Local energies for hard-core bosons on an open chain of seven sites

The bonds ⟨ij⟩ are 1–2, 2–3, 3–4, 4–5, 5–6, 6–7. N bosons, at most one to a site, have H = Σ [V nᵢnⱼ − t(bᵢ†bⱼ + bⱼ†bᵢ)]. Enclose the lowest eigenvalue E₀ for
  (a) N = 5; t = 2 on 3–4, 4–5 and 1 elsewhere; V = 4
  (b) N = 5; t = 2; V = 8 on 3–4, 4–5 and −1 elsewhere

Bounds are rounded outwards (lower ones down, upper ones up). Percentages come from the rounded numbers as printed.

(a) No off-diagonal element is positive, so by Perron–Frobenius some ground state is nonnegative and has every symmetry. Up to the site permutation (1 7)(2 6)(3 5), the amplitudes (with their weights) are ψ₁ on 1111100 (2), ψ₂ on 1111010 (2), ψ₃ on 1111001 (2), ψ₄ on 1110110 (2), ψ₅ on 1110101 (2), ψ₆ on 1110011 (2), ψ₇ on 1101110 (2), ψ₈ on 1101101 (2), ψ₉ on 1101011 (1), ψ₁₀ on 1011110 (2), ψ₁₁ on 1011101 (1), ψ₁₂ on 0111110 (1). The weight w counts the configurations that share an amplitude. H is symmetric for the squared norm Σ wψ², and ⟨H⟩ = Σ wψ(Hψ)/Σ wψ². On the amplitudes, H acts as
  (Hψ)₁ = 16ψ₁ − ψ₂
  (Hψ)₂ = −ψ₁ + 12ψ₂ − ψ₃ − 2ψ₄
  (Hψ)₃ = −ψ₂ + 12ψ₃ − 2ψ₅
  (Hψ)₄ = −2ψ₂ + 12ψ₄ − ψ₅ − 2ψ₇
  (Hψ)₅ = −2ψ₃ − ψ₄ + 8ψ₅ − ψ₆ − 2ψ₈
  (Hψ)₆ = −ψ₅ + 12ψ₆ − 2ψ₉
  (Hψ)₇ = −2ψ₄ + 12ψ₇ − ψ₈ − ψ₁₀
  (Hψ)₈ = −2ψ₅ − ψ₇ + 8ψ₈ − ψ₉ − ψ₁₁
  (Hψ)₉ = −4ψ₆ − 2ψ₈ + 8ψ₉
  (Hψ)₁₀ = −ψ₇ + 12ψ₁₀ − ψ₁₁ − ψ₁₂
  (Hψ)₁₁ = −2ψ₈ − 2ψ₁₀ + 8ψ₁₁
  (Hψ)₁₂ = −2ψ₁₀ + 16ψ₁₂
The row sums are 15, 8, 9, 7, 2, 9, 8, 3, 2, 9, 4, 14, so E₀ ≥ 2 (Gershgorin).

For any positive ψ, the lowest level is a weighted average of the entry-by-entry ratios Hψ/ψ, as the overlap of ψ with that nonnegative ground state shows. So the least ratio is a lower bound (Barta), while ⟨H⟩ is an upper bound. ψ = (1, 1, 2, 1, 4, 2, 1, 4, 4, 1, 3, 1) gives Hψ = (15, 7, 15, 4, 17, 12, 5, 16, 16, 7, 14, 14), with ratios of about 15, 7, 7.5, 4, 4.25, 6, 5, 4, 4, 7, 4.67, 14. The least gives E₀ ≥ 4, and ⟨H⟩ = (30 + 14 + 60 + 8 + 136 + 48 + 10 + 128 + 64 + 14 + 42 + 14)/(2 + 2 + 8 + 2 + 32 + 8 + 2 + 32 + 16 + 2 + 9 + 1) = 142/29 ≤ 4.8966.

ψ = (1, 2, 4, 3, 13, 6, 3, 15, 15, 2, 10, 1) gives Hψ = (14, 13, 20, 13, 57, 29, 13, 66, 66, 10, 46, 12), with ratios of about 14, 6.5, 5, 4.33, 4.38, 4.83, 4.33, 4.4, 4.4, 5, 4.6, 12. The least gives E₀ ≥ 13/3 ≥ 4.3333, and ⟨H⟩ = (28 + 52 + 160 + 78 + 1482 + 348 + 78 + 1980 + 990 + 40 + 460 + 12)/(2 + 8 + 32 + 18 + 338 + 72 + 18 + 450 + 225 + 8 + 100 + 1) = 1427/318 ≤ 4.4875.

Hence 4.3333 ≤ E₀ ≤ 4.4875, a gap of 4.4% of the trial energy's depth below the best unsymmetrized configuration (at 8). Numerically (uncertified) E₀ ≈ 4.4616, so the lower bound has 83% of the slack.

(b) Now
  (Hψ)₁ = 14ψ₁ − 2ψ₂
  (Hψ)₂ = −2ψ₁ + 6ψ₂ − 2ψ₃ − 2ψ₄
  (Hψ)₃ = −2ψ₂ + 6ψ₃ − 2ψ₅
  (Hψ)₄ = −2ψ₂ − 3ψ₄ − 2ψ₅ − 2ψ₇
  (Hψ)₅ = −2ψ₃ − 2ψ₄ − 2ψ₅ − 2ψ₆ − 2ψ₈
  (Hψ)₆ = −2ψ₅ − 3ψ₆ − 2ψ₉
  (Hψ)₇ = −2ψ₄ + 6ψ₇ − 2ψ₈ − 2ψ₁₀
  (Hψ)₈ = −2ψ₅ − 2ψ₇ + 7ψ₈ − 2ψ₉ − 2ψ₁₁
  (Hψ)₉ = −4ψ₆ − 4ψ₈ − 2ψ₉
  (Hψ)₁₀ = −2ψ₇ + 15ψ₁₀ − 2ψ₁₁ − 2ψ₁₂
  (Hψ)₁₁ = −4ψ₈ − 4ψ₁₀ + 16ψ₁₁
  (Hψ)₁₂ = −4ψ₁₀ + 14ψ₁₂
The row sums are 12, 0, 2, −9, −10, −7, 0, −1, −10, 9, 8, 10, so E₀ ≥ −10.

ψ = (1, 1, 1, 4, 5, 6, 2, 2, 6, 1, 1, 1) gives Hψ = (12, −6, −6, −28, −36, −40, −2, −14, −44, 7, 4, 10), with ratios of about 12, −6, −6, −7, −7.2, −6.67, −1, −7, −7.33, 7, 4, 10. The least gives E₀ ≥ −22/3 ≥ −7.3334, and ⟨H⟩ = (24 − 12 − 12 − 224 − 360 − 480 − 8 − 56 − 264 + 14 + 4 + 10)/(2 + 2 + 2 + 32 + 50 + 72 + 8 + 8 + 36 + 2 + 1 + 1) = −341/54 ≤ −6.3148.

ψ = (1, 2, 2, 6, 8, 9, 2, 3, 10, 1, 1, 1) gives Hψ = (10, −6, −8, −42, −56, −63, −8, −21, −68, 7, 0, 10), with ratios 10, −3, −4, −7, −7, −7, −4, −7, −6.8, 7, 0, 10. The least gives E₀ ≥ −7, and ⟨H⟩ = (20 − 24 − 32 − 504 − 896 − 1134 − 32 − 126 − 680 + 14 + 10)/(2 + 8 + 8 + 72 + 128 + 162 + 8 + 18 + 100 + 2 + 1 + 1) = −564/85 ≤ −6.6352.

Hence −7 ≤ E₀ ≤ −6.6352, a gap of 10% of the trial energy's depth below the best unsymmetrized configuration (at −3). Numerically E₀ ≈ −6.8334, so the upper bound has 54% of the slack.